Densest packings on the fluorite lattice that avoid given separations

The infinite fluorite lattice has sites (0,0,0) of type A and (1,1,−1), (1,1,1) of type B, repeated with periods (2,2,0), (2,0,2) and (0,2,2), with metric R² = x² + y² + z². Each site has an occupation n = 0 or 1. Pairs fall into symmetry classes, and no two particles may form a pair of an excluded class.

class | R² | example | pairs per site
1 | 3 | (0,0,0) to (1,1,1), A–B | 8/3
2 | 4 | (−1,1,1) to (1,1,1), B–B | 2
3 | 8 | (−1,−1,1) to (1,1,1), B–B | 4
3′ | 8 | (0,0,0) to (2,2,0), A–A | 2

Bound the greatest density θ of this hard-core gas, over all configurations, when the excluded classes are {1}, {1, 2}, {1, 2, 3} or {1, 2, 3, 3′}.

An inequality that holds in every state of a small cluster can be averaged over all the cluster's symmetry images. That makes it a linear constraint on θ = ⟨n⟩ in any configuration, periodic or not. Below, a, b, c, … are the values on a cluster's sites, in order, and brackets give the classes of their pairs. In terms of the densities on each type of site, θ = (θ_A + 2θ_B)/3.

Excluding {1}.
On the pair a (0,0,0), b (1,1,1) [types AB; excluded], ⟨(1−a)(1−b)⟩ = 1 − θ_A − θ_B ≥ 0. Hence θ ≤ 2/3.
With vacancies on type A and particles on type B, θ = 2/3 is attained.

Excluding {1, 2}.
On (−1,1,1), (1,1,1) [types BB; excluded], ⟨(1−a)(1−b)⟩ = 1 − 2θ_B ≥ 0. With the constraints so far, θ ≤ 1/2.
On the triangle a (0,0,0), b (−1,1,1), c (1,1,1) [types ABB; all pairs excluded], only one particle fits, so 1 − θ_A − 2θ_B ≥ 0. With the constraints so far, θ ≤ 1/3.
With particles only where x + y + z ≡ 1 mod 4 (3-site cell, space group F-43m), θ = 1/3 is attained.

Excluding {1, 2, 3}. The bound θ ≤ 1/3 still holds.
With particles on type A and vacancies on type B, θ = 1/3 is attained.

Excluding {1, 2, 3, 3′}.
On (0,0,0), (2,2,0) [types AA; excluded], ⟨(1−a)(1−b)⟩ = 1 − 2θ_A ≥ 0. That gains nothing yet.
On a (1,1,−1), b (0,0,0), c (2,2,0), d (1,−1,1), e (1,1,1), f (3,1,1), g (2,0,2), k (0,2,2) [types BAABBBAA], add these lines, whose means follow the arrows:
  k − (b + c + g) → −2θ_A
  −(a + d + e + f) → −4θ_B
  ag + bf + cd − (ak + dk + fk) → 0, in a further class 4, with R² = 11
Over 15 allowed states the least sum is −1, so 1 − 2θ_A − 4θ_B ≥ 0. With the constraints so far, θ ≤ 1/6.
With particles only at (1,1,1), (3,3,3), with periods (4,0,0), (0,4,0), (0,0,4) (12-site cell, space group Pn-3m), θ = 1/6 is attained.

excluded classes | sites in the largest cluster that the bound uses | upper bound | packing's density | gap relative to that density
{1} | 2 | 2/3 | 2/3 | 0
{1, 2} | 3 | 1/3 | 1/3 | 0
{1, 2, 3} | 3 | 1/3 | 1/3 | 0
{1, 2, 3, 3′} | 8 | 1/6 | 1/6 | 0